Building a superpotential for a linear potential with an exponential centre, one function at a time

In the continuum in three dimensions, H = −∇² + V(r) (ħ = 1, mass ½), with V(r) = r + e^(−r). Bound the lowest level E with ℓ = 0 and with ℓ = 1 by factorizing H. Errors are relative to the kinetic energy.

Bounds are rounded outwards (lower ones down, upper ones up). Errors come from the printed numbers, unless stated otherwise.

For ℓ = 0 and any φ(r), let A = d/dr − 1/r + φ. On reduced radial functions H = A†A + L, where L = V + φ′ + 2φ/r − φ², so E ≥ inf L (Barta), as A†A ≥ 0. If the solution of Au = 0 has a finite norm and energy, it gives the upper bound ⟨L⟩. Maximizing inf L is a convex problem. Of 32 candidate terms, each step adds the one that does best and can be rounded and proved in interval arithmetic, with near ties going to the shorter formula. A few of the others, picked by rank, are compared with it, using unrounded and uncertified optima. The tables give each step's bounds, L at a few radii, and the time to round and prove the lower bound. Errors are measured from the middle of the node count's interval.

1. Alone, r/(25 + r²) leaves an error of 5.2%. Using r e^(−0.04r²) instead would make it 1.4 times as large, and using r/√(25 + r²) instead would make it 1.9 times as large. With φ = 13r/(25 + r²), L = r + 39/(25 + r²) + e^(−r) − 195r²/(25 + r²)² ≥ 2.552, tightest at r ≈ 2.0. Here u = r (25 + r²)^(−13/2).
2. Adding r e^(−0.04r²) removes 51% of the error. That gain would be 44% as large with r/√(25 + r²), 5.5% with √(2 + r) and 4.9% with √r. With φ = 32r/(25 + r²) − 0.756r e^(−0.04r²), L = r − 2.268e^(−0.04r²) + 0.06048r²e^(−0.04r²) − 0.571536r²e^(−0.08r²) + 96/(25 + r²) + 48.384r²e^(−0.04r²)/(25 + r²) + e^(−r) − 1088r²/(25 + r²)² ≥ 2.57, tightest at r ≈ 0 and 1.9. Here u = r (25 + r²)⁻¹⁶ exp(−9.45e^(−0.04r²)).
3. Adding r e^(−4r²) removes 12% of the error. That gain would be 82% as large with e^(−2r), 63% with r/(0.25 + r²) and 56% with √r. With φ = 32r/(25 + r²) − 0.76r e^(−0.04r²) + 0.009r e^(−4r²), φ′ = −32(5 + r)(r − 5)/(25 + r²)² + 0.0304(2r² − 25)e^(−0.04r²) + 0.009(1 − 8r²)e^(−4r²) and L ≥ 2.572, tightest at r ≈ 1.8.
4. Adding r/√(25 + r²) removes 45% of the error. That gain would be 73% as large with r e^(−0.25r²). With φ = 23r/(25 + r²) − 0.56r e^(−0.04r²) + 0.02r e^(−4r²) + 0.795r/√(25 + r²), φ′ = −23(5 + r)(r − 5)/(25 + r²)² + 0.0224(2r² − 25)e^(−0.04r²) + 0.02(1 − 8r²)e^(−4r²) + 19.875/(25 + r²)^(3/2) and L ≥ 2.5789, tightest at r ≈ 0.60 and 2.2.
5. Adding r e^(−0.2r) removes 95% of the error. That gain would be 99% as large with r/(4 + r²). With φ = 5r/(25 + r²) − 0.255r e^(−0.04r²) − 0.0067r e^(−4r²) + 2.108r/√(25 + r²) + 0.1751r e^(−0.2r), φ′ = −5(5 + r)(r − 5)/(25 + r²)² + 0.0102(2r² − 25)e^(−0.04r²) + 0.0067(8r² − 1)e^(−4r²) + 52.7/(25 + r²)^(3/2) + 0.03502(5 − r)e^(−0.2r) and L ≥ 2.58692, tightest at r ≈ 1.1 and 2.4.

A validated node count gives 2.587353960 < E < 2.587353961, with a kinetic energy near 0.685.
step | lower | error | upper | error | L(0.3) | L(0.91) | L(1.6) | L(2.4) | L(4) | time
1 | 2.552 | 5.2% | 2.5927 | 0.78% | 2.567 | 2.580 | 2.560 | 2.572 | 3.113 | 9 ms
2 | 2.57 | 2.5% | 2.58761 | 0.037% | 2.579 | 2.591 | 2.575 | 2.583 | 2.732 | 20 ms
3 | 2.572 | 2.2% | 2.58778 | 0.062% | 2.581 | 2.581 | 2.574 | 2.591 | 2.754 | 40 ms
4 | 2.5789 | 1.2% | 2.587383 | 0.0042% | 2.5964 | 2.5872 | 2.5867 | 2.5804 | 2.6478 | 60 ms
5 | 2.58692 | 0.063% | 2.587353995 | 5.0×10⁻⁶% | 2.58707 | 2.58721 | 2.58749 | 2.58695 | 2.58873 | 0.1 s

Refitting without one term multiplies the final unrounded error by 2.8 (r/(25 + r²)), 5.1 (r e^(−0.04r²)), 1.8 (r e^(−4r²)), 29 (r/√(25 + r²)) and 20 (r e^(−0.2r)).

For ℓ = 1, L = V + φ′ + 4φ/r − φ².

1. Alone, r e^(−0.1r) leaves an error of 2.1%. Using r/√(25 + r²) instead would make it 2.5 times as large, and using r/(25 + r²) instead would make it 3.5 times as large. With φ = 0.54r e^(−0.1r), L = r + 2.7e^(−0.1r) − 0.054r e^(−0.1r) − 0.2916r²e^(−0.2r) + e^(−r) ≥ 3.473, tightest at r ≈ 2.3.
2. Adding r/√(100 + r²) removes 87% of the error. That gain would be 97% as large with r e^(−0.2r). With φ = 0.4r e^(−0.1r) + 1.171r/√(100 + r²), L = r + 2e^(−0.1r) − 0.04r e^(−0.1r) − 0.16r²e^(−0.2r) + 5.855/√(100 + r²) − 0.9368r²e^(−0.1r)/√(100 + r²) − 1.371241r²/(100 + r²) + e^(−r) − 1.171r²/(100 + r²)^(3/2) ≥ 3.4923, tightest at r ≈ 3.0. Here u = r² exp(−1.171√(100 + r²) + 40e^(−0.1r) + 4r e^(−0.1r)).
3. Adding r e^(−0.01r²) removes 54% of the error. That gain would be 86% as large with r/(100 + r²). With φ = 0.46r e^(−0.1r) + 2.3r/√(100 + r²) − 0.1656r e^(−0.01r²), φ′ = 0.046(10 − r)e^(−0.1r) + 230/(100 + r²)^(3/2) + 0.003312(r² − 50)e^(−0.01r²) and L ≥ 3.4938, tightest at r ≈ 1.7 and 3.5.

A validated node count gives 3.49506078 < E < 3.49506080, with a kinetic energy near 1.04.
step | lower | error | upper | error | L(0.7) | L(1.5) | L(2.3) | L(3.1) | L(5) | time
1 | 3.473 | 2.1% | u ∉ L² | – | 3.555 | 3.491 | 3.473 | 3.495 | 3.799 | 8 ms
2 | 3.4923 | 0.27% | 3.495100 | 0.0038% | 3.5012 | 3.4931 | 3.4942 | 3.4924 | 3.5849 | 30 ms
3 | 3.4938 | 0.12% | 3.4950627 | 0.00018% | 3.5154 | 3.4942 | 3.4946 | 3.4942 | 3.5053 | 60 ms

At step 3 the dual optimum (uncertified), the lowest-energy distribution that these terms can't rule out, puts probabilities 0.64 and 0.36 at r ≈ 1.75 and 3.36. Its ⟨r⟩ ≈ 2.33 and ⟨V⟩ ≈ 2.45 compare with the true 2.32 and 2.45.

These factorizations alone put the excitation energy between 0.9064 and 0.9082.